Deep tunnelling of SiD₃ in (chloromethyl)silane

The SiD₃ group of (chloromethyl)silane (SMILES [SiH3]CCl) turns about its Si–C bond. In cm⁻¹, on 2π-periodic functions,

H = −2.04 d²/dφ² + V, V = 879(1 − cos 3φ)/2 + 10(1 − cos 6φ)/2.

V was fitted to MP2/def2-TZVPP energies along a relaxed scan, and F = 2.04 comes from the reduced moment of inertia; the rounded numbers define H.

The ground state, of energy E₀, has period 2π/3. The lowest level whose state gains a phase exp(2πi/3) over that angle lies higher by δ. Bound δ without subtracting two energies. All claims are about this model, not about experiment.

Bounds on E₀, δ and the integrals M and R are rounded outwards (lower ones down, upper ones up), but the tabulated q± and ψ± to the nearest. Ratios, percentages and bounds on δ come from the printed numbers.

Put θ = 3φ, let ψ be the ground state, and write M = ∫ψ² dθ and R = ∫ψ⁻² dθ over one period. Write the other state as fψ, with f(θ + 2π) = exp(2πi/3)f(θ). Then δ = min 18.36∫ψ²|f′|²/∫ψ²|f|². Over any period f changes by √3|f|, so by Cauchy–Schwarz 3|f|² ≤ R∫ψ²|f′|², and δ ≥ 55.08/(MR). Since 4·10 < 879, V rises all the way from θ = 0 to π, and ψ falls. Now try f = 1 + (exp(2πi/3) − 1)t, with t(θ) = R⁻¹∫₀^θ ψ⁻². It has |f|² = 1 − 3t(1 − t), and ψ²t ≤ θ/R up to π, so ∫ψ²|f|² ≥ M − 3π²/R and δ ≤ 55.08/(MR − 3π²).

A rough E₀ is enough. With c = cos θ, exp(3.4c) has local energy 237.2584 − 377.076c + 202.2416c² ≥ 61.4, which is Barta's lower bound. The state cos^14(θ/2) has ⟨c⟩ = 14/15 and energy 18.36·14²/108 + 879/30 + 10·29/(15·16) ≈ 33.32 + 29.30 + 1.21. So 61.4 ≤ E₀ ≤ 63.9.

Start at the barrier top with ψ = 1, ψ′ = 0, and follow ψ″ = qψ, q = (V − E₀)/18.36, into the well. By Sturm's comparison a larger q makes ψ larger. On 6 steps of 30°, use q₊ = (max V − 61.4)/18.36 or q₋ = (min V − 63.9)/18.36, with values of ψ± at each step's end:

θ | V | q₋ | q₊ | ψ₋ | ψ₊
180° to 150° | 879.0 to 822.6 | 41.32 | 44.53 | 14.5 | 16.5
150° to 120° | 822.6 to 666.8 | 32.83 | 41.46 | 309 | 488
120° to 90° | 666.8 to 449.5 | 21.00 | 32.97 | 3820 | 10500
90° to 60° | 449.5 to 227.3 | 8.897 | 21.14 | 22900 | 131000
60° to 30° | 227.3 to 61.4 | −0.1372 | 9.033 | 58700 | 790000
30° to 0° | 61.4 to 0.0 | −3.480 | −0.0009894 | held | 2060000

The first entries are cosh(6.428π/6) and cosh(6.673π/6). ψ₋ is held constant from the step on which it would turn down, since the true ψ keeps rising. Integrating exactly, M ≤ 2∫ψ₊² ≤ 2.46×10¹² and R ≤ 2∫ψ₋⁻² ≤ 0.312, which already proves δ ≥ 7.17×10⁻¹¹ cm⁻¹. The table refines the steps, and its starred rows use 63.632 ≤ E₀ ≤ 63.635, from 13 plane waves and a Schur complement.

steps | M | R | δ | upper/lower | time
6 | [5.64×10⁹, 2.46×10¹²] | [0.299, 0.312] | [7.17×10⁻¹¹, 3.27×10⁻⁸] | 460 | 1 ms
20 | [5.83×10¹⁰, 3.76×10¹¹] | [0.2998, 0.3016] | [4.85×10⁻¹⁰, 3.16×10⁻⁹] | 6.5 | 2 ms
100 | [1.20×10¹¹, 1.88×10¹¹] | [0.30006, 0.30072] | [9.74×10⁻¹⁰, 1.53×10⁻⁹] | 1.57 | 8 ms
500 | [1.38×10¹¹, 1.64×10¹¹] | [0.30012, 0.30063] | [1.11×10⁻⁹, 1.33×10⁻⁹] | 1.20 | 30 ms
2500 | [1.42×10¹¹, 1.59×10¹¹] | [0.30013, 0.30061] | [1.15×10⁻⁹, 1.30×10⁻⁹] | 1.13 | 200 ms
2500* | [1.440×10¹¹, 1.462×10¹¹] | [0.3005518, 0.3005598] | [1.253×10⁻⁹, 1.273×10⁻⁹] | 1.016 | 200 ms
20000* | [1.4496×10¹¹, 1.4524×10¹¹] | [0.3005550, 0.3005566] | [1.2617×10⁻⁹, 1.2643×10⁻⁹] | 1.0021 | 1.3 s

At 2500 steps the rough E₀ accounts for 87% of ln(upper/lower). In the end E₀ is known to 0.003 cm⁻¹ and δ to 2.6×10⁻¹², or 0.21% of itself; subtraction would need both levels to 14 digits (uncertified, it gives 1.2630×10⁻⁹). Half a tunnelling period of the SiD₃ group in (chloromethyl)silane is about 0.013 s. Mathieu's deep-well formula 110.16·√(2/π)·s^(3/4)·exp(−4√s), with s = 879/18.36 ≈ 47.8758 and the term 10(1 − cos 6φ)/2 ignored, gives 1.53×10⁻⁹, or 1.21 times the lower bound.

Gaps and ratios use the printed bounds unless stated. Intermediate decimals and uncertified values are each rounded from full precision. The final bounds are the row with 20000 steps, and the worked staircase is the first row.